Glauber dynamics of the Ising ferromagnet in a field on the cubic lattice with a site on every edge

Every site of the cubic lattice with a site on every edge (each corner site has 6 neighbours; each edge site has 2 neighbours) has a spin + or −. A configuration's weight has a factor 2 per bond with equal spins and 2 per +. At rate 1 each site is redrawn given the rest. Bound the generator's least nonzero decay rate Δ, for all large periodic systems whose sides are multiples of 6 cells.

All bounds and ranges are rounded outwards (lower limits down, upper ones up). The percentage width comes from the printed bounds.

Dobrushin's bound. A one-site difference between two coupled copies heals at rate 1. It spreads to a neighbour no faster than its influence, the total variation by which it changes that neighbour's law. So Δ ≥ 1 − Σ influence. Throughout, outside neighbours are treated as independent, even if shared or adjacent, which only adds cases. A site's law, as one neighbour (the partner) changes, with one row for each value of its odds:
other neighbours | odds +:− without the partner | P(+) if the partner is +, − | influence
corner site:
+++++ | 64:1 | 128/129, 32/33 | 32/1419
++++− | 16:1 | 32/33, 8/9 | 8/99
+++−− | 4:1 | 8/9, 2/3 | 2/9
++−−− | 1:1 | 2/3, 1/3 | 1/3
+−−−− | 1:4 | 1/3, 1/9 | 2/9
−−−−− | 1:16 | 1/9, 1/33 | 8/99
edge site:
+ | 4:1 | 8/9, 2/3 | 2/9
− | 1:1 | 2/3, 1/3 | 1/3
Here weighting corner and edge sites 7:4 multiplies each term by the neighbour's weight over the site's, and 1 − max((24/7)·1/3, (7/2)·1/3) is −1/6, so it fails.

Pairs. Minus the generator is a sum H of projectors hₓ = 1 − (conditional average over site x), which commute unless adjacent, so H² ≥ H + Σ{h,h′} over bonds. Also {h,h′} ≥ −c(th + h′/t) for any t > 0, with c the two sites' maximal correlation given the rest. The largest distinct values:
their odds without each other | joint weights | c²
1:1, 1:1 | [[2,1], [1,2]] | 3²/(3·3·3·3) = 1/9
So the largest c equals the largest influence, and this gains nothing on Dobrushin.

The coefficient of h may depend on the other sites, which h leaves alone. An exact check shows {h,h′} + ah + a′h′ ≥ 0 with these a, listed by the site's odds without its partner, for partner +, −:
corner site: 64:1 → 0.154, −0.055; 16:1 → 0.195, −0.035; 4:1 → 0.248, 0.039; 1:1 → 0.268, 0.133; 1:4 → 0.196, 0.171; 1:16 → 0.066, 0.154
edge site: 4:1 → 0.46, 0.228; 1:1 → 0.692, 0.46
Over its bonds, a site's a add up, for example, to −0.055 + 5·0.195 = 0.92 amid +++++− (corner); −2·0.035 + 4·0.248 = 0.922 amid ++++−− (corner); 3·0.039 + 3·0.268 = 0.921 amid +++−−− (corner); 4·0.133 + 2·0.196 = 0.924 amid ++−−−− (corner); 2·0.46 = 0.92 amid ++ (edge); 0.228 + 0.692 = 0.92 amid +− (edge); 2·0.46 = 0.92 amid −− (edge). The largest possible sum is 0.924, so Δ ≥ 0.076.

Clusters. A semidefinite program shares the products in H² among the bonds and the connected sets of k sites, so that each set's Σb{h,h′} + Σah is ≥ 0 for every boundary. Then Δ ≥ 1 − Σa, summed over the sets that contain a site.
k | shapes | boundary cases | Δ ≥ (each a constant) | Δ ≥ (each a depends on the neighbours) | unknowns in the latter | seconds
2 | 1 | 12 | fails (≈ −0.15) | 0.0811 | 16 | 0.02
3 | 2 | 48 | fails (≈ −0.044) | 0.159 | 54 | 0.08
4 | 2 | 88 | 0.00700 | 0.189 | 84 | 0.5
5 | 4 | 259 | 0.0323 | 0.217 | 158 | 12
Without the positive products of non-neighbours, k = 5 gives 0.108.

Upper bound. Δ ≤ ⟨H²⟩/⟨H⟩ for any test function. Take Σεₓuₓ, with u = 1, −1 on +, − and ε of one sign, of size 2:1 on corner and edge sites. With dₓ = hₓuₓ, the ratio is 1 + 2Σ_bonds Re(ε*ε′)⟨dd′⟩/Σ_sites |ε|²⟨d²⟩. Each average lies between its extremes over all boundary conditions of a surrounding patch:
patch | ⟨d²⟩ corner | ⟨d²⟩ edge | ⟨dd′⟩ | Δ ≤
8 sites (0.01 s) | 0.136 to 0.501 | 0.42 to 0.861 | −0.164 to −0.03 | 0.844
10 sites (0.02 s) | 0.137 to 0.494 | 0.424 to 0.797 | −0.152 to −0.03 | 0.836
14 sites (0.03 s) | 0.139 to 0.477 | 0.436 to 0.618 | −0.119 to −0.031 | 0.803
20 sites (0.8 s) | 0.141 to 0.434 | 0.436 to 0.605 | −0.113 to −0.032 | 0.784
Per cell, the last is 1 + (−24·0.032)/(4·0.434 + 3·0.605). So 0.217 ≤ Δ ≤ 0.784, a width of 72% of the upper bound.